Which orbitals give the best lower bound from a few operators: 6 electrons in 5 orbitals of dioxirane with its C–H4 and C–H5 bonds stretched to 1.80 Å

Dioxirane (CH₂O₂, SMILES C1OO1, with its heavy atoms numbered from the left), with its C–H4 and C–H5 bonds stretched from 1.09 to 1.80 Å. We keep 6 electrons in 5 atom-centred combinations of RHF/cc-pVDZ orbitals, and freeze the other 18. They are 1 = sp(C), 2 = s(H4), 3 = s(H5), 4 = p(C), 5 = p(O3).

Let a_p and b_p remove an up and a down electron from orbital p, and E_pq = a_p†a_q + b_p†b_q. Then H = Σ h_pq E_pq + ½ Σ (pq|rs) (E_pq E_rs − δ_qr E_ps) is defined by these rounded integrals, with h_pq = h_qp and (pq|rs) = (qp|rs) = (rs|pq). Any others are set to zero. That can drop small repulsion integrals, apart from their mean field, which we add to h. With that and the rounding, this H is only a model of the active space. Energies are in millihartree.
h11 = −2499, h22 = −1689, h33 = −1689, h44 = −2263, h55 = −2389, h12 = −111, h13 = −111, h23 = −16, h24 = 70, h25 = −2, h34 = −70, h35 = 2, h45 = −96
(11|11) = 702, (11|22) = 314, (11|33) = 314, (11|44) = 596, (11|55) = 295, (22|22) = 665, (22|33) = 171, (22|44) = 297, (22|55) = 199, (33|33) = 665, (33|44) = 297, (33|55) = 199, (44|44) = 648, (44|55) = 344, (55|55) = 817
(12|12) = 4, (13|13) = 4, (14|14) = 99, (24|24) = 6, (34|34) = 6, (45|45) = 3
(11|12) = −5, (11|13) = −5, (11|24) = 10, (11|34) = −10, (11|45) = −10, (22|12) = −9, (22|13) = 2, (22|14) = −51, (22|15) = 4, (22|23) = 2, (22|24) = −8, (22|25) = −6, (22|34) = −6, (22|45) = −2, (33|12) = 2, (33|13) = −9, (33|14) = 51, (33|15) = −4, (33|23) = 2, (33|24) = 6, (33|34) = 8, (33|35) = 6, (33|45) = −2, (44|24) = 18, (44|34) = −18, (44|45) = −3, (55|23) = 3, (55|24) = 8, (55|34) = −8, (55|45) = −2
(12|24) = −3, (13|34) = 3, (14|15) = −7, (14|24) = 9, (14|34) = 9

E₀ is the lowest energy of this finite-basis H for 6 electrons with total spin 0. ⟨H⟩ is linear in the moments γ_pq = ⟨E_pq⟩ and Γ(pq|rs) = ⟨E_pq E_rs⟩ − δ_qr γ_ps, the spin-free one- and two-electron reduced density matrices (RDMs). As H is real, we can take the state to be real, with γ_pq = γ_qp and Γ(pq|rs) = Γ(rs|pq) = Γ(qp|sr). Minimizing ⟨H⟩ over all values of the moments that meet a chosen set of necessary conditions is a semidefinite program, and gives a lower bound (the variational 2-RDM method, or bootstrap).

Our operators are the excitations E_pq, the triplet excitations M_pq = √6 b_p†a_q, the singlet pairs S_pq = b_q a_p + b_p a_q, the triplet pairs T_pq = √6 a_q a_p, the hole pairs S† and T†, and c_p = √2 a_p and c†. The square roots only clear fractions. Averaging a state over all directions of its spin leaves γ and Γ unchanged, so we always do so, for trial states too. Then γ and Γ determine the averages of our operators' products. Normal ordering gives
⟨E_pq†E_rs⟩ = δ_pr γ_qs + Γ(qp|rs)
⟨M_pq†M_rs⟩ = 3δ_pr γ_qs − Γ(qp|rs) − 2Γ(qs|rp)
⟨S_pq†S_rs⟩ = Γ(pr|qs) + Γ(ps|qr)
For holes, add 2δ_pq w_rs + 2δ_rs w_pq − δ_ps w_rq − δ_rq w_ps to each Γ(pq|rs), where w = δ − γ.

The N-representability conditions that we impose are:
- Sum rules, two for the number of electrons and one for the total spin: Σ γ_pp = 6, Σ_r Γ(pq|rr) = 5γ_pq and Σ_r Γ(pr|rq) = −γ_pq.
- Box bounds: 0 ≤ γ_pp ≤ 2, 0 ≤ Γ(pp|qq) ≤ 4, and any other γ is within ±1 and Γ within ±2.
- ⟨A†A⟩ ≥ 0 for each single operator A above.
- The square O†O has ⟨O†O⟩ ≥ 0 for every real combination O of the operators in a chosen basis, so that their moment matrix ⟨A†B⟩ is positive semidefinite. It has a block for each type of operator, and the constant 1 counts as type E. Complete blocks give the P (S, T), Q (S†, T†) and G (E, M) conditions.

This H is small enough to diagonalize, so we do that first. To make a trial state, we take the main kets of the exact lowest state, and optimize and round their amplitudes. This trial state, which we don't normalize, gives an upper bound. In its kets, pq creates the singlet pair a_p†b_q† + a_q†b_p†, and pp creates a_p†b_p†.
ψ = 50|11 23 55⟩ − 47|12 34 55⟩ + 32|11 24 55⟩ − 32|11 34 55⟩ − 25|12 33 55⟩ − 25|13 22 55⟩ − 24|14 23 55⟩ − 21|11 44 55⟩ − 18|12 44 55⟩ − 18|13 44 55⟩ − 17|11 22 55⟩ − 17|11 33 55⟩ − 14|22 34 55⟩ − 14|23 44 55⟩ + 14|24 33 55⟩ + 12|11 23 45⟩ − 12|22 33 55⟩ − 11|14 22 55⟩ + 11|14 33 55⟩ − 6|11 25 44⟩ + 6|11 35 44⟩ − 6|12 33 45⟩ − 6|13 22 45⟩ − 6|22 44 55⟩ − 6|33 44 55⟩ + 5|12 35 44⟩ − 5|13 25 44⟩ − 4|11 22 45⟩ − 4|11 33 45⟩ − 3|22 33 45⟩ + 3|22 35 44⟩ − 3|25 33 44⟩
Its energy is U ≈ −8568.022, and its correlation energy, counted from the determinant of its most occupied natural orbitals, is 78. The orbitals hold 1.40, 0.95, 0.95, 0.77 and 1.94 electrons, each rounded separately. By the gap we mean U minus the lower bound, and by a gain or loss a rise or fall of the lower bound. We also solve with complete blocks beforehand, and use that bound and E₀ to judge our progress and decide when to stop.

We start with these operators in the basis:
Complete blocks: T†
The bound is then −10172.

A complete block is the same condition in any orbitals, but a few operators are not, and nor are the box bounds. We add up to 24 operators in these orbitals, and then start again in localized orbitals that span the same space. To set that budget, we made a first run in each set of orbitals, not shown here. Each could go past 12 operators while its gap was still large, but had to stop once it had 24 or more. They added 24 and 27 respectively, and both were cut off with their gaps still large. We took the smallest number, but at least 12. At each step we look for single operators or small groups that would rule out the current minimizer, and shortlist them, mainly by cheap estimates that use ψ. We try each candidate by solving again, and keep the one that raises the bound most per operator. Those that we show or work through are picked afterwards: the winner, and a sample that favours large gains and violations. Choices are made before rounding, and ties or very near ties are broken arbitrarily. Gains, losses and computed bounds follow from the rounded gaps, so a very small gain or loss shows as zero. Moments, matrix entries, weights and other diagnostics are each rounded from unrounded values, so they can disagree in the last digits, or show as zero when small. Numbers are computed in floating point unless they are called proved. Proved bounds are rounded outwards, and the windows between them come from the printed numbers, as do percentages. By the minimizer we mean the optimal moments, taken near their analytic centre if they aren't unique.

In tables, O combines the new operators, and perhaps some already in the basis, so that its square has a negative average at the minimizer.

Steps 1 to 8, showing only what we keep:
step | gap | add | O | ⟨O†O⟩ | in ψ | gain
1 | 1604 | E14, E33, E41, E51 | E14 − E51 + 0.9 E33 + 0.9 E41 | −19 | 1.4 | 448
2 | 1156 | E22 | E22 + 0.9 E51 − 0.8 E41 | −5.7 | 1.7 | 238
3 | 918 | E42 | E42 + 0.9 E14 − 0.7 E22 | −4.5 | 2.1 | 85
4 | 833 | E44 | E44 + 0.9 E42 − 0.7 E22 | −5.4 | 0.45 | 104
5 | 729 | E43 | E43 − 0.9 E44 + 0.8 E33 | −6.7 | 0.70 | 171
6 | 558 | E21, E31 | E21 − 0.9 E22 − 0.7 E31 | −5.8 | 1.2 | 124
7 | 434 | E11 | E11 − E21 + 0.9 E42 | −4.8 | 2.4 | 78
8 | 356 | E12 | E12 + 0.9 E21 − 0.7 E11 | −4.9 | 1.2 | 48

The dual solution is a certificate: it writes ⟨H⟩ as the bound plus nonnegative terms, such as weighted squares. A term's slack is its value in ψ, so the slacks add up to the gap and show where the bound, or ψ, falls short. In a tight certificate, an operator's square can therefore have a large weight only if the operator nearly annihilates ψ. A certificate's split into squares isn't unique, so squares that we quote in different places can come from different splits.

Step 9. The gap is 308. We try 23 candidates, and show 10.
Slack in each block or other part of the certificate, leaving out any that rounds to zero: box bounds 115, single operators 23, E 127, T† 43.
(a) The minimizer has Γ(22|25) = 2 (0.05 in ψ; coefficient −12 in ⟨H⟩, counting every term with this moment), γ22 = 0.98, Γ(22|22) = 0.14, Γ(22|55) = 1.85 and Γ(25|52) = −0.84. For O = M52 + 0.8 M22,
⟨O†O⟩ = [3γ22 − 2Γ(22|55) − Γ(25|52)] + 0.64[3γ22 − 3Γ(22|22)] − 4.8Γ(22|25) = 0.08 + 1.61 − 9.60 = −7.91, against 1.2 in ψ.
Adding M22 and M52 gains 21.
(b) The minimizer has Γ(12|55) = 2 (1.11 in ψ; coefficient 0 in ⟨H⟩), Γ(12|12) = −0.36 (0.11 in ψ; coefficient 4 in ⟨H⟩), γ11 = 1.34, γ55 = 1.87, Γ(12|21) = −0.24 and Γ(55|55) = 1.74. For O = E12 + 0.9 E21 − 0.8 E55,
⟨O†O⟩ = [γ22 + Γ(12|21)] + 0.81[γ11 + Γ(12|21)] + 0.64[γ55 + Γ(55|55)] + 1.8Γ(12|12) − 3.04Γ(12|55) = 0.74 + 0.89 + 2.31 − 0.65 − 6.08 = −2.79, against 1.0 in ψ.
Adding E55 gains 28.
(c) The minimizer has Γ(13|13) = −2 (0.11 in ψ; coefficient 4 in ⟨H⟩), Γ(11|13) = 1.28 (0.42 in ψ; coefficient −10 in ⟨H⟩), γ13 = 0.69, γ33 = 1, Γ(11|11) = 0.67 and Γ(13|31) = −0.01. For O = E13 + 0.8 E31 − 0.7 E11,
⟨O†O⟩ = [γ33 + Γ(13|31)] + 0.64[γ11 + Γ(13|31)] + 0.49[γ11 + Γ(11|11)] + 1.6Γ(13|13) − 1.4[γ13 + Γ(11|13)] − 1.12Γ(11|13) = 0.99 + 0.85 + 0.98 − 3.20 − 2.76 − 1.43 = −4.57, against 1.0 in ψ.
Adding E13 gains 67.
Gains from other candidates: the constant → 28; E52 → 34; M33 and M53 → 20; M52, M53 and M55 → 2; S11, S33 and S44 → 24; S33 and S35 → 23; S33† and S35† → 21.
We keep E13, which moves an electron from s(H5) to sp(C).

Step 10. The gap is 240.7. We try 23 candidates, and show 9.
(a) The minimizer has Γ(33|35) = −2 (−0.05 in ψ; coefficient 12 in ⟨H⟩), γ33 = 0.95, Γ(33|33) = 0.09, Γ(33|55) = 1.76 and Γ(35|53) = −0.81. For O = M53 − 0.8 M33,
⟨O†O⟩ = [3γ33 − 2Γ(33|55) − Γ(35|53)] + 0.64[3γ33 − 3Γ(33|33)] + 4.8Γ(33|35) = 0.14 + 1.65 − 9.60 = −7.81, against 1.2 in ψ.
Adding M33 and M53 would constrain Γ(33|35), whose box-bound term has slack 23. They gain 20.5.
(b) The minimizer has Γ(22|25) = 2 (0.05 in ψ; coefficient −12 in ⟨H⟩), γ22 = 0.95, Γ(22|22) = 0.09, Γ(22|55) = 1.76 and Γ(25|52) = −0.81. For O = M52 + 0.8 M22,
⟨O†O⟩ = [3γ22 − 2Γ(22|55) − Γ(25|52)] + 0.64[3γ22 − 3Γ(22|22)] − 4.8Γ(22|25) = 0.14 + 1.65 − 9.60 = −7.81, against 1.2 in ψ.
Adding M22 and M52 would constrain Γ(22|25), whose box-bound term has slack 23. They gain 20.5.
(c) The minimizer has Γ(24|24) = −2 (0.11 in ψ; coefficient 6 in ⟨H⟩), γ11 = 1.38, γ44 = 0.86, Γ(11|11) = 0.75, Γ(11|24) = −0.91 and Γ(24|42) = 0.23. For O = E24 + E42 + 0.5 E11,
⟨O†O⟩ = [γ44 + Γ(24|42)] + [γ22 + Γ(24|42)] + 0.25[γ11 + Γ(11|11)] + 2Γ(24|24) + 2Γ(11|24) = 1.09 + 1.18 + 0.53 − 4.00 − 1.82 = −3.02, against 1.2 in ψ.
Adding E24 would constrain Γ(24|24), whose box-bound term has slack 13. It gains 32.2.
Gains from other candidates: E23 → 21.3; E34 → 32.2; E53 → 31.0; E55 → 27.5; S33 and S35 → 21.3; S22† and S25† → 19.5.
We keep E24, which moves an electron from p(C) to s(H4). The new certificate has E24 in the square of E14 + 0.91 E24 − 0.6 E44 + 0.13 E42 + …, with weight 26, and its cross terms with E24 supply all of the coefficient 6 of Γ(24|24) in ⟨H⟩.

Step 11. The gap is 208.5. We try 23 candidates, and show 8.
Slack by part: box bounds 81, single operators 11, E 97, T† 20.
Terms with most slack, taking at most one from each block: the square of E33 − 0.76 E44 − 0.69 E31 − 0.67 E41 + … with weight 50 has 31; 12(2 + Γ(33|35)) has 23; 12(2 − Γ(22|25)) has 23.
The off-diagonal moments that lower the minimizer's energy most, relative to ψ, are Γ(14|14) = −0.38 (−0.10 in ψ; coefficient 99 in ⟨H⟩), γ45 = 0.41 (0.26 in ψ; coefficient −192 in ⟨H⟩) and Γ(33|35) = −2 (−0.05 in ψ; coefficient 12 in ⟨H⟩).
add | O | ⟨O†O⟩ | in ψ | gain
E53 | E53 + 0.8 E33 | −2.3 | 0.71 | 31.2
E55 | E13 + 0.9 E31 − 0.8 E55 | −2.9 | 1.0 | 27.1
M33, M53 | M53 − 0.8 M33 | −7.9 | 1.2 | 21.7
M44, M54 | M54 + 0.9 M44 | −8.6 | 0.85 | 3.4
M52, M53, M55 | M52 − M53 − 0.9 M55 | −20 | 0.4 | 2.9
S22, S25 | S22 − 0.9 S25 | −6.2 | 1.0 | 21.2
S33, S44 | S33 + S44 | −7.7 | 1.3 | 11.7
S22†, S25† | S22† − S25† | −6.8 | 1.0 | 20.5
We keep E53, which moves an electron from s(H5) to p(O3). Since E53 puts an electron into the nearly full p(O3), it nearly annihilates ψ, and its square averages to only 0.050 there. The new certificate has E53 in the square of E53 − 0.44 E51 + 0.32 E33 + 0.18 E13 + …, with weight 19, and its cross terms with E53 supply all of the coefficient 12 of Γ(33|35) in ⟨H⟩.

Step 12. The gap is 177.3. We try 24 candidates, and show 10.
(a) The minimizer has Γ(34|34) = −2 (0.11 in ψ; coefficient 6 in ⟨H⟩), Γ(33|33) = 0.13 and Γ(44|44) = 0.01. For O = S33 + S44,
⟨O†O⟩ = 2Γ(33|33) + 2Γ(44|44) + 4Γ(34|34) = 0.26 + 0.02 − 8.00 = −7.72, against 1.3 in ψ.
Adding S33 and S44 gains 11.7.
(b) The minimizer has Γ(22|25) = 2 (0.05 in ψ; coefficient −12 in ⟨H⟩), Γ(22|22) = 0.11, Γ(22|55) = 1.82 and Γ(25|52) = −0.86. For O = S22 − 0.9 S25,
⟨O†O⟩ = 2Γ(22|22) + 0.81[Γ(22|55) + Γ(25|52)] − 3.6Γ(22|25) = 0.22 + 0.78 − 7.20 = −6.20, against 1.0 in ψ.
Adding S22 and S25 gains 21.1.
(c) The minimizer has Γ(25|53) = −1.40 (0.23 in ψ; coefficient 0 in ⟨H⟩), γ22 = 0.97, γ23 = −0.23, γ33 = 1.03 and Γ(35|53) = −0.83. For O = E52 + E53,
⟨O†O⟩ = [γ22 + Γ(25|52)] + [γ33 + Γ(35|53)] + 2[γ23 + Γ(25|53)] = 0.11 + 0.20 − 3.26 = −2.95, against 0.07 in ψ.
Adding E52 gains 28.7.
Gains from other candidates: E23 → 7.6; E34 → 20.1; M22 and M52 → 21.1; M34 and M43 → 10.1; M52, M53 and M55 → 6.0; M54 and M55 → 1.7; S22† and S25† → 20.4.
We keep E52, which moves an electron from s(H4) to p(O3). Since E52 puts an electron into the nearly full p(O3), it nearly annihilates ψ, and its square averages to only 0.050 there. The new certificate has E52 in the square of E52 − 0.49 E51 − 0.48 E22 − 0.42 E12 + …, with weight 13, and its cross terms with E52 supply all of the coefficient −12 of Γ(22|25) in ⟨H⟩.

If a square averages to −v at the minimizer, forcing it up to zero should raise the bound by about kv²/2, where k is its stiffness. A new operator often gains more than that, since it allows other squares too. One extra solve gives the stiffness of every square: 1/k = gᵀ(∇²Φ)⁻¹g, where g is the gradient of that average with respect to the independent moments, and Φ = −μ Σ log det is the interior-point solver's barrier, summed over the blocks and scalar inequalities, at the central path's point with μ = gap/200. These estimates can be a poor guide, so we leave them out at steps where box bounds account for much of the gap.

Step 13. The gap is 148.6. We try 23 candidates, and show 6.
Slack by part: box bounds 23, single operators 10, E 96, T† 20.
Off the diagonal, the energy is lowered most by γ45 = 0.43 (0.26 in ψ; coefficient −192 in ⟨H⟩), Γ(14|14) = −0.38 (−0.10 in ψ; coefficient 99 in ⟨H⟩), Γ(11|45) = 1.28 (0.40 in ψ; coefficient −20 in ⟨H⟩) and Γ(34|34) = −2 (0.11 in ψ; coefficient 6 in ⟨H⟩).
add | lowest eigenvector of the enlarged matrix | eigenvalue −v | eigenvector's square in ψ | k | kv²/2 | gain
E15 | 0.7 E14 − 0.6 E15 − 0.3 E13 + 0.3 E12 + … | −0.61 | 0.15 | 31 | 5.8 | 21.7
E54 | 0.7 E54 − 0.5 E44 + 0.3 E52 − 0.2 E11 + … | −1.6 | 0.20 | 2.6 | 3.3 | 25.7
E55 | 0.6 E55 − 0.4 E53 + 0.4 E52 + 0.3 E24 + … | −1.5 | 0.09 | 14 | 16 | 19.3
M54, M55 | 0.7 M54 − 0.7 M55 | −6.8 | 0.12 | 0.51 | 12 | 4.5
S44, S55 | 0.8 S44 + 0.6 S55 | −2.6 | 1.5 | 4.0 | 14 | 5.5
S33†, S44† | 0.7 S33† + 0.7 S44† | −3.4 | 1.2 | 12 | 69 | 10.7
We keep E54, which moves an electron from p(C) to p(O3). To see why E54 and E11 go together, note that E54|11 23 45⟩ = E11|11 23 55⟩. These kets have amplitudes 12 and 50 in ψ, so they cancel in E54 − 0.24 E11. Its square averages to 0.042 in ψ, against 0.10 for E54 alone. The new certificate has E54 in the square of E54 − 0.23 E11 + 0.16 E52 − 0.09 E51 + …, with weight 63.

Steps 14 to 17, showing only what we keep:
step | gap | add | O | ⟨O†O⟩ | in ψ | gain
14 | 122.9 | E34 | E34 + 0.9 E43 − 0.6 E33 | −3.1 | 1.1 | 29.3
15 | 93.6 | E45 | E54 + 0.8 E45 | −2.2 | 0.91 | 13.8
16 | 79.8 | S11†, S22†, S24†, S44† | S11† + 0.9 S22† + 0.8 S44† − 0.6 S24† | −2.5 | 0.93 | 18.9
17 | 60.9 | S14† | S14† − 0.7 S22† + 0.6 S24† | −0.29 | 0.30 | 6.8

With 24 operators added, the bound is −8622.1 and the gap is 54.1.

The sum-of-squares certificate for the conditions that we chose, rounded to rational numbers and verified in exact arithmetic, proves E₀ ≥ −8622.2. These are some of its main squares:
weight | operator | slack
192 | E22 − 0.32 E14 − 0.31 E21 + 0.29 E12 + … | 4
172 | E33 − 0.45 E11 − 0.36 E44 − 0.28 E31 + … | 11
16 | S11† − 0.97 S24† − 0.92 S14† + 0.77 S44† + … | 7
Note that E33|11 23 55⟩ = 0.5 E11|11 23 55⟩. So this ket of ψ is annihilated by E33 − 0.5 E11. Its square averages to 0.53 in ψ, against 1.2 for E33 alone.

With the trial state, we have proved −8622.2 ≤ E₀ ≤ −8568.0, a window of 54.2, or 69% of ψ's correlation energy. Our earlier diagonalization gave E₀ ≈ −8570.8, so the lower bound is off by 51.4 and the upper by 2.8.

Now take localized orbitals. In terms of the first set of orbitals χ, they are:
1 = σ(H4–C–H5) ≈ 0.84χ1 + 0.38χ2 + 0.38χ3
2 = σ′(H4–C–H5) ≈ 0.56χ2 − 0.56χ3 − 0.62χ4
3 = p(O3) ≈ 0.08χ2 − 0.08χ3 + 0.15χ4 + 0.98χ5
4 = σ*(C–H4) ≈ 0.38χ1 − 0.72χ2 − 0.12χ3 − 0.55χ4 + 0.13χ5
5 = σ*(C–H5) ≈ 0.38χ1 − 0.12χ2 − 0.72χ3 + 0.55χ4 − 0.13χ5
The integrals are rounded afresh, so E₀ may change a little:
h11 = −2409, h22 = −1993, h33 = −2401, h44 = −1860, h55 = −1860, h14 = −208, h15 = −208, h23 = 110, h24 = −209, h25 = 209, h34 = −6, h35 = 6, h45 = 64
(11|11) = 510, (11|22) = 396, (11|33) = 271, (11|44) = 430, (11|55) = 430, (22|22) = 382, (22|33) = 245, (22|44) = 386, (22|55) = 386, (33|33) = 780, (33|44) = 278, (33|55) = 278, (44|44) = 516, (44|55) = 321, (55|55) = 516
(12|12) = 100, (14|14) = 77, (15|15) = 77, (23|23) = 4, (24|24) = 103, (25|25) = 103, (34|34) = 14, (35|35) = 14, (45|45) = 28
(11|14) = 78, (11|15) = 78, (11|23) = −10, (11|24) = 56, (11|25) = −56, (11|34) = −20, (11|35) = 20, (11|45) = −16, (22|14) = 10, (22|15) = 10, (22|23) = −2, (22|24) = 11, (22|25) = −11, (22|34) = −18, (22|35) = 18, (22|45) = −3, (33|14) = 31, (33|15) = 31, (33|23) = −13, (33|24) = 48, (33|25) = −48, (33|34) = 65, (33|35) = −65, (33|45) = −45, (44|12) = 90, (44|13) = 3, (44|14) = 33, (44|15) = 36, (44|23) = −6, (44|24) = −27, (44|25) = −87, (44|34) = −28, (44|35) = 9, (44|45) = −15, (55|12) = −90, (55|13) = −3, (55|14) = 36, (55|15) = 33, (55|23) = −6, (55|24) = 87, (55|25) = 27, (55|34) = −9, (55|35) = 28, (55|45) = −15
(12|14) = 10, (12|15) = −10, (12|24) = −48, (12|25) = −48, (12|34) = −9, (12|35) = −9, (13|14) = −4, (13|15) = 4, (13|24) = −5, (13|25) = −5, (14|15) = 27, (14|23) = −9, (14|24) = 64, (14|25) = −22, (14|35) = 3, (14|45) = −19, (15|23) = −9, (15|24) = 22, (15|25) = −64, (15|34) = −3, (15|45) = −19, (23|24) = −12, (23|25) = 12, (23|34) = 2, (23|35) = −2, (23|45) = 9, (24|25) = 2, (24|34) = 4, (24|35) = 9, (24|45) = −33, (25|34) = 9, (25|35) = 4, (25|45) = 33, (34|35) = −11

As before, we first diagonalize H, solve with complete blocks, and make a trial state:
ψ = 100|11 22 33⟩ − 17|11 33 44⟩ − 17|11 33 55⟩ + 10|12 33 44⟩ − 10|12 33 55⟩ − 7|11 33 45⟩ − 7|22 33 44⟩ − 7|22 33 55⟩ + 4|33 44 55⟩ + 2|11 23 44⟩ + 2|11 23 45⟩ + 2|11 23 55⟩ + 2|14 25 33⟩ − 2|15 24 33⟩ + |13 22 44⟩ − |13 22 55⟩ + |14 33 55⟩ + |15 33 44⟩ − |22 33 45⟩
Its energy is U ≈ −8573.103, and its correlation energy, counted from its first ket, is 79. The orbitals hold 1.94, 1.83, 2.00, 0.12 and 0.12 electrons, each rounded separately.

With the same starting basis, the bound is −17342.

Step 1. The gap is 8769. We try 22 candidates, and show 4.
Terms with most slack: 189(2 + Γ(12|44)) has 361; 189(2 − Γ(12|55)) has 361.
Off the diagonal, the energy is lowered most by Γ(24|55) = −2 (0.00 in ψ; coefficient 174 in ⟨H⟩), Γ(25|44) = 2 (0.00 in ψ; coefficient −174 in ⟨H⟩), Γ(12|44) = −2 (−0.09 in ψ; coefficient 180 in ⟨H⟩) and Γ(12|55) = 2 (0.09 in ψ; coefficient −180 in ⟨H⟩).
Gains from some candidates: E12, E21, E25 and E55 → 1484; M15, M34, M35 and M55 → 292; S14 and S24 → 608; S15† and S25† → 615.
A larger group can help where its members can't. So when progress is slow, we may also add many of a block's operators at once, and repeatedly drop those that the certificate needs least. Of the groups along the way that are small enough for one step (never over 14) and keep over 15% of the gain that the pruning starts with, we take the one that gains most per operator. Blocks that are hardly violated or lack fewer than four operators are left out. A dash means that the operators added gain too little to be worth pruning, or that pruning left no such group.
block | lowest eigenvalue if complete | missing operators | gain from all | group left by pruning | its gain | per operator
E | −21 | 26 | 8713 | E12, E24, E25, E44, E55 | 2456 | 491
M | −40 | 25 | 8268 | M11, M12, M14, M15, M22, M24, M25, M34, M35, M44, M45, M52, M55 | 6443 | 496
S | −24 | 15 | 8288 | S11, S12, S14, S15, S22, S24, S25, S33, S34, S35, S44, S45, S55 | 7661 | 589
S† | −25 | 15 | 8514 | S11†, S12†, S14†, S15†, S22†, S24†, S25†, S44†, S45†, S55† | 6452 | 645
We keep S11†, S12†, S14†, S15†, S22†, S24†, S25†, S44†, S45† and S55†.

Step 2. The gap is 2317. We try 22 candidates, and show 8.
Terms with most slack: 178(2 + Γ(33|34)) has 356; 178(2 − Γ(33|35)) has 356.
(a) The minimizer has Γ(13|14) = 2 (0.00 in ψ; coefficient −8 in ⟨H⟩). For A = S11† and B = S34†,
⟨A†A⟩ = 4 − 4γ11 + 2Γ(11|11) = 0.00
⟨A†B⟩ = 2Γ(13|14) = 4, ⟨B†B⟩ = 2 − γ33 − γ44 + Γ(33|44) + Γ(34|43) = 0.07
So O = A − B has ⟨O†O⟩ = −7.9, against 0.04 in ψ.
Adding S34† would constrain Γ(24|53), Γ(34|45), Γ(14|23), Γ(23|24) and 4 more, whose box-bound terms have slack 72 + 60 + 56 + 48 + 56 = 292. It gains 302.
(b) The minimizer has Γ(33|35) = 2 (0.00 in ψ; coefficient −130 in ⟨H⟩), Γ(33|33) = 1.91, Γ(33|55) = 0.54 and Γ(35|53) = −0.23. For O = S35 − 0.7 S33,
⟨O†O⟩ = [Γ(33|55) + Γ(35|53)] + 0.98Γ(33|33) − 2.8Γ(33|35) = 0.31 + 1.87 − 5.60 = −3.42, against 2.1 in ψ.
Adding S33 and S35 would constrain Γ(33|35), whose box-bound term has slack 356. They gain 238.
(c) The minimizer has Γ(33|34) = −2 (0.00 in ψ; coefficient 130 in ⟨H⟩) and Γ(33|35) = 2 (0.00 in ψ; coefficient −130 in ⟨H⟩). For A = S33†, B = S34†, C = S35† and D = S23†,
⟨A†A⟩ = 4 − 4γ33 + 2Γ(33|33) = 0
⟨A†B⟩ = −2γ34 + 2Γ(33|34) = −4.38, ⟨B†B⟩ = 2 − γ33 − γ44 + Γ(33|44) + Γ(34|43) = 0.07
⟨A†C⟩ = −2γ35 + 2Γ(33|35) = 4.38, ⟨B†C⟩ = −γ45 + Γ(33|45) + Γ(34|53) = 2.72, ⟨C†C⟩ = 2 − γ33 − γ55 + Γ(33|55) + Γ(35|53) = 0.07
⟨A†D⟩ = −2γ23 + 2Γ(23|33) = 4.24, ⟨B†D⟩ = −γ24 + Γ(23|34) + Γ(24|33) = −1.86, ⟨C†D⟩ = −γ25 + Γ(23|35) + Γ(25|33) = 1.86, ⟨D†D⟩ = 2 − γ22 − γ33 + Γ(22|33) + Γ(23|32) = 0
So O = A + 0.8B − 0.8C − 0.2D has ⟨O†O⟩ = −18, against less than 0.1 in ψ.
Adding S23†, S33†, S34† and S35† would constrain Γ(33|34), Γ(33|35), Γ(24|53), Γ(25|43) and 29 more, whose box-bound terms have slack 356 + 356 + 72 + 72 + 870 = 1726. They gain 1897.
Gains from other candidates: M23, M33 and M34 → 419; M33 and M34 → 370; M33 and M35 → 370; S33 and S34 → 238; S35† → 302.
We keep S23†, S33†, S34† and S35†. Note that S23†|11 23 45⟩ = −2 S45†|11 22 33⟩. These kets have amplitudes 2 and 100 in ψ, so they cancel in S23† + 0.04 S45†. Its square averages to 0.0029 in ψ, against 0.0057 for S23† alone. The new certificate has S23† in the square of S23† + 0.15 S34† − 0.15 S35† + 0.07 S45† + …, with weight 120, and its cross terms with S23† supply all of the coefficient 18 of Γ(24|35) in ⟨H⟩.

Step 3. The gap is 420. We try 22 candidates, and show 8.
Slack by part: box bounds 152, single operators 8, S† 216, T† 44.
(a) The minimizer has Γ(12|35) = 2 (0.00 in ψ; coefficient −18 in ⟨H⟩), γ11 = 1.84, γ55 = 0.30, Γ(12|21) = −1.58 and Γ(35|53) = −0.29. For O = E35 − 0.9 E21,
⟨O†O⟩ = [γ55 + Γ(35|53)] + 0.81[γ11 + Γ(12|21)] − 1.8Γ(12|35) = 0.01 + 0.21 − 3.60 = −3.38, against 0.16 in ψ.
Adding E21 and E35 gains 70.
(b) The minimizer has Γ(12|35) = 2 (0.00 in ψ; coefficient −18 in ⟨H⟩) and Γ(15|32) = 1.99 (0.00 in ψ; coefficient −18 in ⟨H⟩). For A = S13† and B = S25†,
⟨A†A⟩ = 2 − γ11 − γ33 + Γ(11|33) + Γ(13|31) = 0
⟨A†B⟩ = Γ(12|35) + Γ(15|32) = 3.99, ⟨B†B⟩ = 2 − γ22 − γ55 + Γ(22|55) + Γ(25|52) = 0.59
So O = A − 0.9B has ⟨O†O⟩ = −6.7, against 0.07 in ψ.
Adding S13† gains 165.
(c) The minimizer has Γ(14|32) = 1.99 (0.00 in ψ; coefficient −18 in ⟨H⟩), Γ(12|34) = 2 (0.00 in ψ; coefficient −18 in ⟨H⟩), γ44 = 0.30, Γ(11|22) = 3.05, Γ(33|44) = 0.59 and Γ(34|43) = −0.29. For O = M34 + 0.9 M21,
⟨O†O⟩ = [3γ44 − 2Γ(33|44) − Γ(34|43)] + 0.81[3γ11 − 2Γ(11|22) − Γ(12|21)] − 1.8[Γ(12|34) + 2Γ(14|32)] = 0.01 + 0.81 − 10.76 = −9.94, against 0.3 in ψ.
Adding M21 and M34 gains 70.
Gains from other candidates: E12 and E43 → 62; M14, M15 and M23 → 133; M21, M34 and M35 → 141; M21 and M35 → 70; S13 and S25 → 54.
We keep S13†, which puts a singlet pair into σ(H4–C–H5) and p(O3).

Step 4. The gap is 255.0. We try 22 candidates, and show 6.
Off the diagonal, the energy is lowered most by γ14 = 0.24 (0.00 in ψ; coefficient −416 in ⟨H⟩), γ15 = 0.24 (0.00 in ψ; coefficient −416 in ⟨H⟩), Γ(24|55) = −0.45 (0.00 in ψ; coefficient 174 in ⟨H⟩) and Γ(25|44) = 0.45 (0.00 in ψ; coefficient −174 in ⟨H⟩).
add | eigenvector | −v | in ψ | k | kv²/2 | gain
E24, E25, E45 | 0.7 E45 − 0.6 E24 + 0.4 E25 | −0.33 | 0.091 | 210 | 11 | 16.1
E45, E54 | 0.7 E45 + 0.7 E54 | −1.2 | 0.14 | 39 | 28 | 17.5
M14, M45 | 0.7 M14 + 0.7 M45 | −0.57 | 0.18 | 51 | 8.3 | 6.0
M45, M54 | 0.7 M45 − 0.7 M54 | −3.9 | 0.38 | 7.2 | 55 | 24.4
S24, S45 | 0.7 S45 − 0.7 S24 | −0.46 | 0.026 | 170 | 18 | 23.5
S44, S55 | 0.7 S44 + 0.7 S55 | −2.9 | 0.25 | 19 | 80 | 27.6
We keep S44 and S55.

Step 5. The gap is 227.4. We try 23 candidates, and show 10.
Terms with most slack: the square of S24† − S25† − 0.84 S45† + 0.19 S14† + … with weight 53 has 83; the square of T12† + 0.7 T14† − 0.7 T15† − 0.43 T45† + … with weight 40 has 42.
(a) The minimizer has Γ(25|45) = −0.30 (0.00 in ψ; coefficient 66 in ⟨H⟩), Γ(22|44) = 0.21, Γ(24|42) = 0.09 and Γ(55|55) = 0. For O = S55 + 0.8 S24,
⟨O†O⟩ = 2Γ(55|55) + 0.64[Γ(22|44) + Γ(24|42)] + 3.2Γ(25|45) = 0.00 + 0.19 − 0.96 = −0.77, against 0.22 in ψ.
Adding S24 would give the enlarged matrix the lowest eigenvalue −0.64, whose eigenvector's square has stiffness 100, which suggests a gain of 20. It gains 20.6.
(b) The minimizer has Γ(24|54) = 0.30 (0.00 in ψ; coefficient −66 in ⟨H⟩), Γ(22|55) = 0.21, Γ(25|52) = 0.09 and Γ(44|44) = 0. For O = S44 − 0.8 S25,
⟨O†O⟩ = 2Γ(44|44) + 0.64[Γ(22|55) + Γ(25|52)] − 3.2Γ(24|54) = 0.00 + 0.19 − 0.96 = −0.77, against 0.22 in ψ.
Adding S25 would give eigenvalue −0.64 and stiffness 100, so we expect 20. It gains 20.6.
(c) The minimizer has γ22 = 1.47 (1.83 in ψ), Γ(44|55) = 0.35 (0.02 in ψ), Γ(12|44) = −0.19 (−0.09 in ψ; coefficient 180 in ⟨H⟩), γ44 = 0.35, γ55 = 0.35, Γ(12|21) = −1.44 and Γ(12|55) = 0.19. For O = E12 + 0.7 E44 − 0.7 E55,
⟨O†O⟩ = [γ22 + Γ(12|21)] + 0.49[γ44 + Γ(44|44)] + 0.49[γ55 + Γ(55|55)] + 1.4Γ(12|44) − 1.4Γ(12|55) − 0.98Γ(44|55) = 0.03 + 0.17 + 0.17 − 0.27 − 0.27 − 0.34 = −0.51, against 0.039 in ψ.
Adding E12, E44 and E55 would give eigenvalue −0.25 and stiffness 470, so we expect 15. They gain 23.1.
Gains from other candidates: E12 and E44 → 1.9; M24, M25 and M45 → 21.6; M24 and M54 → 12.1; M25 and M45 → 12.1; S11 → 1.6; S15 → 5.6; S22 → 16.8.
We keep S24, which takes a singlet pair from σ′(H4–C–H5) and σ*(C–H4).

Steps 6 to 11, showing only what we keep:
step | gap | add | O | ⟨O†O⟩ | in ψ | gain
6 | 206.8 | S25 | S25 − S44 | −1.0 | 0.23 | 41.0
7 | 165.8 | S45 | S45 − 0.8 S24 + 0.8 S25 | −1.6 | 0.08 | 50.6
8 | 115.2 | S22 | S44 + S55 + 0.5 S22 | −0.71 | 0.17 | 12.4
9 | 102.8 | S12 | S44 − S55 − 0.8 S24 + 0.6 S12 | −0.47 | 0.10 | 13.7
10 | 89.1 | S11 | S44 + S55 + 0.4 S22 + 0.3 S11 | −0.34 | 0.13 | 10.3
11 | 78.8 | S14 | S14 − 0.6 S45 − 0.3 S55 | −0.11 | 0.13 | 2.0

With 24 operators added, the bound is −8649.9 and the gap is 76.8.

The sum-of-squares certificate for the conditions that we chose, rounded to rational numbers and verified in exact arithmetic, proves E₀ ≥ −8650.0. These are some of its main squares:
weight | operator | slack
69 | T12† − 0.32 T45† − 0.15 T13† − 0.04 T14† + … | 29
60 | S55 + 0.52 S25 − 0.23 S12 + 0.23 S22 + … | 4
40 | S44 − 0.8 S25 − 0.46 S45 + 0.29 S14 + … | 1
Note that S55|11 33 55⟩ = S22|11 22 33⟩. These kets have amplitudes −17 and 100 in ψ, so they cancel in S55 + 0.17 S22. Its square averages to 0.10 in ψ, against 0.20 for S55 alone.

With the trial state, we have proved −8650.0 ≤ E₀ ≤ −8573.1, a window of 76.9, or 97% of ψ's correlation energy. Our earlier diagonalization gave E₀ ≈ −8574.4, so the lower bound is off by 75.6 and the upper by 1.3.

Each set of orbitals has its own trial state, and complete blocks would leave them gaps of 4.89 and 3.10. So to compare them, we give how far each gap is above that:
operators added, at most | atom-centred orbitals | localized orbitals
0 | 1599 | 8766
5 | 913 | 8766
10 | 429 | 2314
14 | 203.6 | 417
19 | 74.9 | 162.7
24 | 49.2 | 73.7